Two bosons in a double well, in one dimension

Two bosons (ħ = m = 1) move in the continuum on the whole line, in the potential v(x) = −3/cosh²(x + 1) − 4/cosh²(x − 1). They have the softened dipolar repulsion w(r) = 0.5/(r² + 1)^(3/2). E is the lowest level, and E′ the second level.

Bounds, including those on v, orbital energies and Onsager's cost, are rounded outwards (lower ones down, upper ones up). Tabulated gaps come from the printed numbers.

Cutting the line at ±6 with Neumann conditions can only lower E, and v ≥ −0.001 outside. With one or two particles out there, their repulsion dropped and the rest bounded as below, the energy is at least −3.245 − 0.001 = −3.246 or −2 × 0.001 = −0.002. So a lower bound for |x| < 6 holds on the whole line, up to −3.246.

Inside the cuts, orbitals 1 to 3 have energies of at least −3.245, −2.350, −1.186. Dropping w gives E ≥ −2 × 3.245 = −6.490.

Onsager: w is positive definite, so the two particles with countercharges 0.4 and 1.2 at −1 and 1 have energy ≥ 0, self-terms included. In place of their repulsion, v gains 0.4w(|x + 1|) + 1.2w(|x − 1|), at a cost of ½(2 + 0.4² + 1.2²)w(0) + 0.48w(2) ≤ 0.922. The new levels inside the cuts give E ≥ −2 × 2.808 − 0.922 = −6.538, worse than dropping w.

A preliminary trial state gives E ≤ −6.2. Bazley's inequality w ≥ P[P(w + c)⁻¹P]⁻¹P − c holds for any projection P and shift c > 0. If P keeps the orbital products with energy under the cutoff −6.2 + c, all others stay at or above −6.2, and a finite matrix gives the bound. For the orbitals (1,1) alone, ⟨w⟩ ≈ 0.292 would become 1/0.5622 − 1.5 ≈ 0.279 at c = 1.5. The cutoff −4.7 keeps (1,1) and (1,2), where 1/(w + 1.5) ≈ [[0.562, −0.021], [−0.021, 0.582]]. From unrounded entries and orbital energies, H becomes [[−6.209, 0.063], [0.063, −5.375]], which gives −6.214. The best trial state's main configurations in the first eight orbitals have these uncertified weights.
orbitals | energy | in that matrix's lowest state | in the best trial state
(1,1) | −2 × 3.245 = −6.490 | 0.9944 | 0.9907
(1,2) | −3.245 − 2.350 = −5.595 | 0.0056 | 0.0060
(2,2) | −2 × 2.350 = −4.700 | left out | 0.0019
(1,3) | −3.245 − 1.186 = −4.431 | left out | 0.0009
all others | – | under 0.0005 | 0.0005

Rayleigh–Ritz with walls at ±6 gives upper bounds, and gaps are relative to w's effect, 0.280.
c | cutoff | Neumann states | lower | upper | gap | time
1.5 | −4.7 | 2 | −6.214 | −6.202 | 4.3% | 30 ms
3 | −3.2 | 7 | −6.2105 | −6.2079 | 0.93% | 30 ms
5 | −1.2 | 19 | −6.20973 | −6.20900 | 0.26% | 40 ms
10 | 3.8 | 81 | −6.209526 | −6.209448 | 0.028% | 30 ms
30 | 23.8 | 322 | −6.2095075 | −6.2095055 | 0.00071% | 0.11 s
So −6.2095075 ≤ E ≤ −6.2095055. Even without w, the enclosures of the orbital energies would leave a gap of 1.1×10⁻⁶. Removing one particle leaves one particle in [−3.24488, −3.24487], costing 2.9646255 to 2.9646375.

The same method encloses the other states.
state | bound without w (inside the cuts) | main orbitals and weight | lower | upper | minus E
second level | −5.595 | (1,2), 98% | −5.3701930 | −5.3701910 | [0.8393125, 0.8393165]
third level | −4.700 | (2,2), 96% | −4.4729858 | −4.4729833 | [1.7365197, 1.7365242]

Other repulsions give:
w | E | E′ − E
0.05/(r² + 1)^(3/2) | [−6.46065, −6.46064] | [0.88984, 0.88987]
0.125/(r² + 1)^(3/2) | [−6.41741, −6.41740] | [0.88101, 0.88103]
0.25/(r² + 1)^(3/2) | [−6.34652, −6.34651] | [0.86654, 0.86656]
0.75/(r² + 1)^(3/2) | [−6.07948, −6.07946] | [0.81579, 0.81582]